Grand potential of free fermions on a three-dimensional net with coordination 2, 3, 5 and 6 at T = 1

The infinite net has sites A, B, C and D in each cell (r₁,r₂,r₃). The bonds are A–C, A–C(0,0,−1), B–C, B–D, B–D(0,0,−1), C–D, C–D(0,1,0), D–D(1,0,0) and their translates, where a bare letter means cell 0. Spinless fermions hop with the one-particle matrix h, whose elements are −1 on every bond, at zero chemical potential. With Boltzmann's constant 1, bound W = −T ln 2 − Ω, where Ω is the grand potential per site.

Bounds are rounded outwards (lower ones down, upper ones up), and the gaps between them come from the printed numbers.

Over h's eigenvalues ε, Ω = ⟨ε⟩/2 − T⟨ln 2cosh(ε/2T)⟩. So W is the mean of g(x) = ln cosh((1/2)√x) over the spectrum of x = h². As a sum of T ln(1 + x/ν²) over Matsubara frequencies ν, g has derivatives of alternating sign. The absolute entries of h map the site weights (1, 2, 2, 3) to (4, 8, 10, 14), at most 5 times as much, so x ≤ 25.

Summing the squares in a row of hᵏ gives the diagonal of h²ᵏ.
At A, h²: 2×1² = 2; h⁴: 2² + 8×1² = 12; h⁶: 2×6² + 3×2² + 20×1² = 104; h⁸: 5×12² + 2×9² + 2×7² + 2×3² + 20×2² + 48×1² = 1126.
At B, h²: 3×1² = 3; h⁴: 3² + 14×1² = 23; h⁶: 2×8² + 7² + 7×2² + 38×1² = 243; h⁸: 23² + 5×14² + 4×13² + 12² + 2×11² + 2×9² + 5² + 2×4² + 6×3² + 28×2² + 65×1² = 3021.
At C, h²: 5×1² = 5; h⁴: 5² + 14×1² = 39; h⁶: 2×10² + 7² + 2×6² + 9×2² + 36×1² = 393; h⁸: 39² + 4×16² + 4×14² + 6×13² + 3×4² + 16×3² + 23×2² + 64×1² = 4691.
At D, h²: 6×1² = 6; h⁴: 6² + 22×1² = 58; h⁶: 2×11² + 2×10² + 2×8² + 14×2² + 42×1² = 668; h⁸: 58² + 4×17² + 6×16² + 5×14² + 2×13² + 5×12² + 5² + 3×4² + 24×3² + 41×2² + 43×1² = 8590.

For k = 0, 1, …, the moments mₖ = ⟨xᵏ⟩ begin 1, 4, 33, 352, 4357, 119483/2, 883572, 13845423. The means of (25 − x)xᵏ begin 21, 67, 473, 4443, 98367/2, 1219931/2.

A Gauss, Radau or Lobatto rule replaces the spectrum by a few weighted nodes with the same moments up to order K, fixing none, one or both ends of x's range as nodes. The others are the roots of a polynomial that is orthogonal under the weight which vanishes at those ends. The rule integrates a Hermite interpolant of g, whose remainder has one sign, so rules with a node at 0 give lower bounds and the others upper bounds.
K = 1: Lobatto gives (21/25) g(0) + (4/25) g(25), so W ≥ 0.290.
   Gauss gives g(4), so W ≤ 0.434.
K = 2: Radau gives (17/33) g(0) + (16/33) g(33/4), so W ≥ 0.386.
   Radau gives (441/458) g(67/21) + (17/458) g(25) ≈ 0.34172 + 0.06732, so W ≤ 0.410.
K = 3: Lobatto gives 0.4604 g(0) + 0.529004 g(473/67) + 0.010616 g(25) ≈ 0 + 0.37198 + 0.01925, so W ≥ 0.3912.
   Gauss, from the roots of 17x² − 220x + 319, gives 0.75700 g(1.6639) + 0.243003 g(11.2772) ≈ 0.14761 + 0.24790, so W ≤ 0.3956.
K = 4: Radau, from the roots of 319x² − 5812x + 19877, gives 0.3600 g(0) + 0.521228 g(4.56256) + 0.118758 g(13.6569) ≈ 0 + 0.25358 + 0.14003, so W ≥ 0.39361.
   Radau, from the roots of 1361x² − 15403x + 18488, gives 0.699627 g(1.36489) + 0.296677 g(9.95252) + 0.003696 g(25) ≈ 0.113136 + 0.274722 + 0.006703, so W ≤ 0.39457.
K = 5: Lobatto, from the roots of 147904x² − 2387511x + 7047093, gives 0.3291 g(0) + 0.506785 g(3.88820) + 0.1626204 g(12.25410) + 0.001470 g(25) ≈ 0 + 0.214423 + 0.176749 + 0.002666, so W ≥ 0.39383.
   Gauss, from the roots of 14312x³ − 338707x² + 1900556x − 1462717, gives 0.586482 g(0.912206) + 0.355359 g(7.20618) + 0.0581589 g(15.5476) ≈ 0.064477 + 0.254117 + 0.075466, so W ≤ 0.39406.

Gaps are relative to the last row's midpoint, W ≈ 0.394, and K = 9 is skipped.
K | W ≥ | W ≤ | gap/W
6 | 0.393953 | 0.394008 | 0.014%
7 | 0.393965 | 0.393980 | 0.0038%
8 | 0.3939730 | 0.3939763 | 0.00084%
10 | 0.39397413 | 0.39397434 | 5.3×10⁻⁵%
These rules and 14 exact moments took 0.5 s. The high-temperature series begins 1/2 − 11/64 + 11/90 − 74069/645120 ≈ 0.3355. At K = 8, knowing only x ≤ 50 gives W ≤ 0.3939776, and having no ceiling W ≤ 0.3939792, which multiply the gap by 1.4 and 1.9.

The derivatives of ½√x tanh(√x/2T) and of √x alternate too. At K = 10, the first gives the energy −0.6501091 ≤ ⟨H − μN⟩ ≤ −0.6501064 per site, hence for the entropy s = (⟨H − μN⟩ − Ω)/T, 0.4370122 ≤ s ≤ 0.4370152. The second gives −0.855 ≤ Ω ≤ −0.826 at T = 0.